The first gap of the optical superlattice −3 cos 2x + 5 cos 6x

An atom on the infinite line has H = −d²/dx² + V with V = −3 cos 2x + 5 cos 6x, of period π, in recoil units. Bound the gap between bands 1 and 2.

Bounds are rounded outwards (lower ones down, upper ones up). Percentages, and bounds on the gap for this V, come from the printed numbers.

V is even, so by Floquet theory gap n lies between the levels aₙ and bₙ that grow out of cos nx and sin nx. Here they are a₁ and b₁, of antiperiod π. Subdividing the period proves V ≥ v = −6.58, against −8 from the amplitudes alone.

a₁ is the lowest level among cos x, cos 3x, cos 5x, …, where
V cos x = −1.5 cos x − 1.5 cos 3x + 2.5 cos 5x + 2.5 cos 7x
V cos 3x = −1.5 cos x + 2.5 cos 3x − 1.5 cos 5x + 2.5 cos 9x
V cos 5x = 2.5 cos x − 1.5 cos 3x − 1.5 cos 7x + 2.5 cos 11x
Twice the mean of f(H − E)g, for f and g up to cos 5x, is the matrix

  [−0.5 − E, −1.5, 2.5]
  [−1.5, 11.5 − E, −1.5]
  [2.5, −1.5, 25 − E]

At E = −0.89 its pivots in Gaussian elimination (exact in sign) are 0.390, 6.62 and −0.0830. As one is negative, min–max gives a₁ < −0.89. On the omitted waves H − E ≥ q² + v − E, where q ≥ 7 is the wave number. So the Schur complement is at least the matrix minus Σ uuᵀ/(q² + v − E), with u each wave's column of couplings. For the lower bound take E = −1.05:

omitted | u | denominator
cos 7x | (2.5, 0, −1.5) | 49 − 6.58 + 1.05 = 43.47
cos 9x | (0, 2.5, 0) | 81 − 6.58 + 1.05 = 75.47
cos 11x | (0, 0, 2.5) | 121 − 6.58 + 1.05 = 115.47

The entries that change are
(1, 1): 0.55 − 6.25/43.47 ≈ 0.40622
(1, 3): 2.5 + 3.75/43.47 ≈ 2.58627
(2, 2): 12.55 − 6.25/75.47 ≈ 12.46719
(3, 3): 26.05 − 2.25/43.47 − 6.25/115.47 ≈ 25.94411

The pivots become 0.406, 6.93 and 0.125. As none is negative, a₁ ≥ −1.05.

b₁ is the lowest level among sin x, sin 3x, sin 5x, …, where
V sin x = 1.5 sin x − 1.5 sin 3x − 2.5 sin 5x + 2.5 sin 7x
V sin 3x = −1.5 sin x − 2.5 sin 3x − 1.5 sin 5x + 2.5 sin 9x
V sin 5x = −2.5 sin x − 1.5 sin 3x − 1.5 sin 7x + 2.5 sin 11x
Up to sin 5x the matrix is

  [2.5 − E, −1.5, −2.5]
  [−1.5, 6.5 − E, −1.5]
  [−2.5, −1.5, 25 − E]

At E = 1.66 its pivots are 0.840, 2.16 and −0.558. As one is negative, b₁ < 1.66. For the lower bound take E = 1.52:

omitted | u | denominator
sin 7x | (2.5, 0, −1.5) | 49 − 6.58 − 1.52 = 40.9
sin 9x | (0, 2.5, 0) | 81 − 6.58 − 1.52 = 72.9
sin 11x | (0, 0, 2.5) | 121 − 6.58 − 1.52 = 112.9

The entries that change are
(1, 1): 0.98 − 6.25/40.9 ≈ 0.82719
(1, 3): −2.5 + 3.75/40.9 ≈ −2.40831
(2, 2): 4.98 − 6.25/72.9 ≈ 4.89427
(3, 3): 23.48 − 2.25/40.9 − 6.25/112.9 ≈ 23.36963

The pivots become 0.827, 2.17 and 0.525. As none is negative, b₁ ≥ 1.52.

So 2.41 ≤ b₁ − a₁ ≤ 2.71. With other numbers of waves in each sector:

waves | a₁ | b₁ | uncertainty/gap | time
1 | [−1.6, −0.4] | [0.6, 2.6] | 124% | 2 ms
2 | [−1.11, −0.68] | [1.37, 2.01] | 42% | 3 ms
3 | [−1.05, −0.89] | [1.52, 1.66] | 12% | 3 ms
4 | [−1.0291, −1.0269] | [1.541, 1.554] | 0.59% | 2 ms
5 | [−1.02893, −1.02839] | [1.54242, 1.54338] | 0.058% | 3 ms
6 | [−1.02891, −1.02879] | [1.542479, 1.542560] | 0.0078% | 2 ms
7 | [−1.02890535, −1.02890462] | [1.5424821, 1.5424862] | 0.00019% | 2 ms

The gap therefore lies in [2.57138672, 2.57139155]. Against b₁ ≈ 1.5425, the upper bound from three waves, 1.6520, is 0.1095 too high and the lower one, 1.5274, is 0.0151 too low. Using the smallest denominator throughout would leave it 0.0236 too low. Aronszajn's projection of V − v on the same waves leaves it 0.0123 too low.

A band's Wannier function is centred on x = 0 if its two edges have the same parity, and on π/2 otherwise (Kohn, Zak). Certified with up to 24 waves, and rounded outwards:

band | bottom | top | centre
1 | a₀ ≥ −1.24 | a₁ ≤ −1.02 | 0
2 | b₁ ≥ 1.54 | b₂ ≤ 2.69 | 0
3 | a₂ ≥ 4.70 | b₃ ≤ 6.89 | π/2

Changing one amplitude:

amplitude of cos 6x | a₁ − b₁
−5 | [−3.16, −3.15]
0 | [−2.90, −2.89]
2.5 | [−2.75, −2.74]
5 | [−2.58, −2.57]
10 | [−2.18, −2.17]
15 | [−1.76, −1.75]